The one-dimensional soft-Coulomb model of [He–Li–H]²⁺

Four electrons on a continuous line repel by w(r) = 1/√(r² + 1), in atomic units. Fixed nuclei of charges 2, 3 and 1 at x = −3, 0 and 3 attract each with v(x) = −2/√((x + 3)² + 1) − 3/√(x² + 1) − 1/√((x − 3)² + 1). E is the lowest triplet, and E′ the second triplet. Nuclear repulsion is not included.

Bounds, including those on v and orbital energies, are rounded outwards (lower ones down, upper ones up). Gaps come from the printed numbers.

Cutting the line at ±13 with Neumann conditions can only lower E, and v ≥ −0.492 outside. With one, two, three or four electrons out there, their repulsion dropped and the rest bounded as below, the energy is at least −7.849 − 0.492 = −8.341, −5.967 − 2 × 0.492 = −6.951, −3.345 − 3 × 0.492 = −4.821 or −4 × 0.492 = −1.968. So a lower bound for |x| < 13 holds on the whole line, up to −8.341.

At the nuclei, v(−3) = −2 − 3/√10 − 1/√37 = −3.113, v(0) = −2/√10 − 3 − 1/√10 = −3.949 and v(3) = −2/√37 − 3/√10 − 1 = −2.277. Inside the cuts, orbitals 1 to 6 have energies of at least −3.345, −2.724, −2.288, −1.896, −1.517, −1.187. Dropping w gives E ≥ −2 × 3.345 − 2.724 − 2.288 = −11.702.

A preliminary trial state gives E ≤ −8.97. Bazley's inequality w ≥ P[P(w + c)⁻¹P]⁻¹P − c holds for any projection P and shift c > 0. If P keeps the orbital products with energy under the cutoff −8.97 + 6c, all others stay at or above −8.97, and a finite matrix gives the bound. Projected singly, the pairs in the orbitals (1,1,2,3), even or odd under exchange, would trade means for harmonic means:
pair | number | ⟨w⟩ | 1/⟨1/(w + 0.02)⟩ − 0.02
(1,1) even | 1 | 0.762 | 0.696
(1,2) odd | 1.5 | 0.495 − 0.069 ≈ 0.426 | 0.379
(1,2) even | 0.5 | 0.495 + 0.069 ≈ 0.564 | 0.465
(1,3) odd | 1.5 | 0.508 − 0.055 ≈ 0.453 | 0.396
(1,3) even | 0.5 | 0.508 + 0.055 ≈ 0.563 | 0.437
(2,3) odd | 1 | 0.456 − 0.107 ≈ 0.349 | 0.281
First order is about −11.702 + 0.762 + 1.5 × 0.426 + 0.5 × 0.564 + 1.5 × 0.453 + 0.5 × 0.563 + 0.349 ≈ −8.709. The cutoff −8.85 keeps 96 triplets and gives −8.998. The best trial state's main configurations in the first eight orbitals have these uncertified weights.
orbitals | energy | in that matrix's lowest state | in the best trial state
(1,1,2,3) | −2 × 3.345 − 2.724 − 2.288 = −11.702 | 0.6201 | 0.6119
(1,1,2,4) | −2 × 3.345 − 2.724 − 1.896 = −11.310 | 0.1402 | 0.1419
(1,1,3,4) | −2 × 3.345 − 2.288 − 1.896 = −10.874 | 0.1119 | 0.1127
(1,1,2,5) | −2 × 3.345 − 2.724 − 1.517 = −10.931 | 0.1026 | 0.1042
(1,1,4,5) | −2 × 3.345 − 1.896 − 1.517 = −10.103 | 0.0089 | 0.0094
(1,1,2,6) | −2 × 3.345 − 2.724 − 1.187 = −10.601 | 0.0043 | 0.0044
(1,2,3,3) | −3.345 − 2.724 − 2 × 2.288 = −10.645 | 0.0022 | 0.0024
all others | – | 0.0098 | 0.0131

Rayleigh–Ritz with walls at ±13 gives upper bounds, and gaps are relative to w's effect, 2.72.
c | cutoff | Neumann states | lower | upper | gap | time
0.02 | −8.85 | 96 | −8.998 | −8.975 | 0.85% | 0.11 s
0.15 | −8.07 | 234 | −8.9870 | −8.9777 | 0.34% | 0.17 s
0.3 | −7.17 | 564 | −8.9828 | −8.9786 | 0.15% | 0.38 s
0.5 | −5.97 | 1537 | −8.9808 | −8.9790 | 0.066% | 2.1 s
So −8.9808 ≤ E ≤ −8.9790. The trial state has ⟨Σw⟩ ≈ 2.45 and largest natural occupations 1.990, 1.000, 0.998, 0.008, with 1.128, 2.006 and 0.866 electrons nearest to x = −3, 0 and 3.

The same method encloses the other state.
state | bound without w (inside the cuts) | main orbitals and weight | lower | upper | minus E
second triplet | −11.310 | (1,1,2,4), 54% | −8.6364 | −8.6315 | [0.3426, 0.3493]

Moving the three nuclei gives:
spacings | nuclear repulsion | that plus E | E′ − E
2, 2 | 9w(2) + 2w(4) = 4.5100 | [−5.5052, −5.4999] | [0.4139, 0.4245]
2.5, 2.5 | 9w(2.5) + 2w(5) = 3.7347 | [−5.7175, −5.7130] | [0.3888, 0.3984]
3, 3 | 9w(3) + 2w(6) = 3.17485 | [−5.8060, −5.8041] | [0.3426, 0.3493]
3.5, 3.5 | 9w(3.5) + 2w(7) = 2.7553 | [−5.8475, −5.8435] | [0.2900, 0.3020]
4.5, 4.5 | 9w(4.5) + 2w(9) = 2.1732 | [−5.8823, −5.8752] | [0.2297, 0.2450]
The total falls at each step outwards.